Degenerate orbitals and ferromagnetism on a graph of seven sites and 13 bonds

N electrons have the one-particle Hamiltonian T for each spin, and a repulsion U > 0 on every site. Find the lowest eigenvalue E₀ and all ground states for
  (a) T = (c₁†c₂ + 3c₁†c₃ + 2c₁†c₄ + 4c₁†c₅ + 2c₁†c₆ + c₂†c₃ + 2c₂†c₄ + 3c₃†c₄ + 2c₃†c₅ + c₃†c₆ + c₃†c₇ + c₄†c₇ + 2c₅†c₆ + h.c.) + 4c₁†c₁ + 2c₃†c₃ + 4c₄†c₄ + 3c₅†c₅; N = 4
  (b) T = (2c₁†c₂ + 3c₁†c₃ + 4c₁†c₄ + 2c₁†c₅ + c₁†c₆ + c₂†c₃ + 2c₂†c₄ + 4c₃†c₄ + 2c₃†c₅ + c₃†c₆ + 2c₃†c₇ + c₄†c₇ + 2c₅†c₆ + h.c.) + 4c₁†c₁ + 5c₃†c₃ + 4c₄†c₄ + 3c₅†c₅; N = 4
  (c) T = (c₁†c₂ + 6c₁†c₃ + 2c₁†c₄ + 4c₁†c₅ + 2c₁†c₆ + 2c₂†c₃ + 2c₂†c₄ + 5c₃†c₄ + 4c₃†c₅ + 2c₃†c₆ + 2c₃†c₇ + 2c₄†c₇ + 2c₅†c₆ + h.c.) − 4c₂†c₂ + 4c₃†c₃ − c₅†c₅ − 4c₆†c₆ − c₇†c₇; N = 4
  (d) T = (c₁†c₂ + 3c₁†c₃ + 2c₁†c₄ + c₁†c₅ + c₁†c₆ + c₂†c₃ + 2c₂†c₄ + 3c₃†c₄ + 2c₃†c₅ + 2c₃†c₆ + c₃†c₇ + c₄†c₇ + c₅†c₆ + h.c.) + c₁†c₁ + 5c₃†c₃ + 4c₄†c₄; N = 4

(a) With b = c₁ + c₂ + c₃ + 2c₄, 2c₁ + c₃ + 2c₅ + c₆, c₃ + c₄ + c₇, Σ b†b has T's hoppings and the diagonal (5, 1, 3, 5, 4, 1, 1). So T = Σ b†b − Σ c†c, and as the squares and the repulsion are nonnegative, E₀ ≥ −N = −4. Equality requires that no site is doubly occupied, and that all electrons are in orbitals that every b annihilates. These are spanned by
  φ₁ = (1, −3, −2, 2, 0, 0, 0)
  φ₂ = (−1, 1, 0, 0, 1, 0, 0)
  φ₃ = (−1, 1, 0, 0, 0, 2, 0)
  φ₄ = (1, 1, −2, 0, 0, 0, 2)
Filling each with spin up reaches the bound. Sites 4, 5, 6 and 7 belong to one orbital each, so in a ground state each orbital has just one electron. Where two orbitals overlap, avoiding double occupancy then makes their spins symmetric (Mielke and Tasaki). Some of the overlaps link φ₁ and φ₂ at site 1; φ₁ and φ₃ at site 1; φ₁ and φ₄ at site 1, so the ground states are one multiplet of spin 2, at E₀ = −4.

(b) With b = 2c₁ + c₂ + c₃ + 2c₄, c₁ + c₃ + 2c₅ + c₆, 2c₃ + c₄ + c₇, Σ b†b has T's hoppings and the diagonal (5, 1, 6, 5, 4, 1, 1). So T = Σ b†b − Σ c†c, and E₀ ≥ −N = −4. The null orbitals are
  φ₁ = (1, −5, −1, 2, 0, 0, 0)
  φ₂ = (−2, 4, 0, 0, 1, 0, 0)
  φ₃ = (−1, 2, 0, 0, 0, 1, 0)
  φ₄ = (1, −1, −1, 0, 0, 0, 2)
Sites 4, 5, 6 and 7 belong to one orbital each. Some of the overlaps link φ₁ and φ₂ at site 1; φ₁ and φ₃ at site 1; φ₁ and φ₄ at site 1, so the ground states are one multiplet of spin 2, at E₀ = −4.

(c) With b = c₁ + c₂ + 2c₃ + 2c₄, 2c₁ + 2c₃ + 2c₅ + c₆, c₃ + c₄ + 2c₇, Σ b†b has T's hoppings and the diagonal (5, 1, 9, 5, 4, 1, 4). So T = Σ b†b − 5Σ c†c, and E₀ ≥ −5N = −20. The null orbitals are
  φ₁ = (1, −1, −1, 1, 0, 0, 0)
  φ₂ = (−1, 1, 0, 0, 1, 0, 0)
  φ₃ = (−1, 1, 0, 0, 0, 2, 0)
  φ₄ = (2, 2, −2, 0, 0, 0, 1)
Sites 4, 5, 6 and 7 belong to one orbital each. Some of the overlaps link φ₁ and φ₂ at site 1; φ₁ and φ₃ at site 1; φ₁ and φ₄ at site 1, so the ground states are one multiplet of spin 2, at E₀ = −20.

(d) With b = c₁ + c₂ + c₃ + 2c₄, c₁ + 2c₃ + c₅ + c₆, c₃ + c₄ + c₇, Σ b†b has T's hoppings and the diagonal (2, 1, 6, 5, 1, 1, 1). So T = Σ b†b − Σ c†c, and E₀ ≥ −N = −4. The null orbitals are
  φ₁ = (2, −3, −1, 1, 0, 0, 0)
  φ₂ = (−1, 1, 0, 0, 1, 0, 0)
  φ₃ = (−1, 1, 0, 0, 0, 1, 0)
  φ₄ = (2, −1, −1, 0, 0, 0, 1)
Sites 4, 5, 6 and 7 belong to one orbital each. Some of the overlaps link φ₁ and φ₂ at site 1; φ₁ and φ₃ at site 1; φ₁ and φ₄ at site 1, so the ground states are one multiplet of spin 2, at E₀ = −4.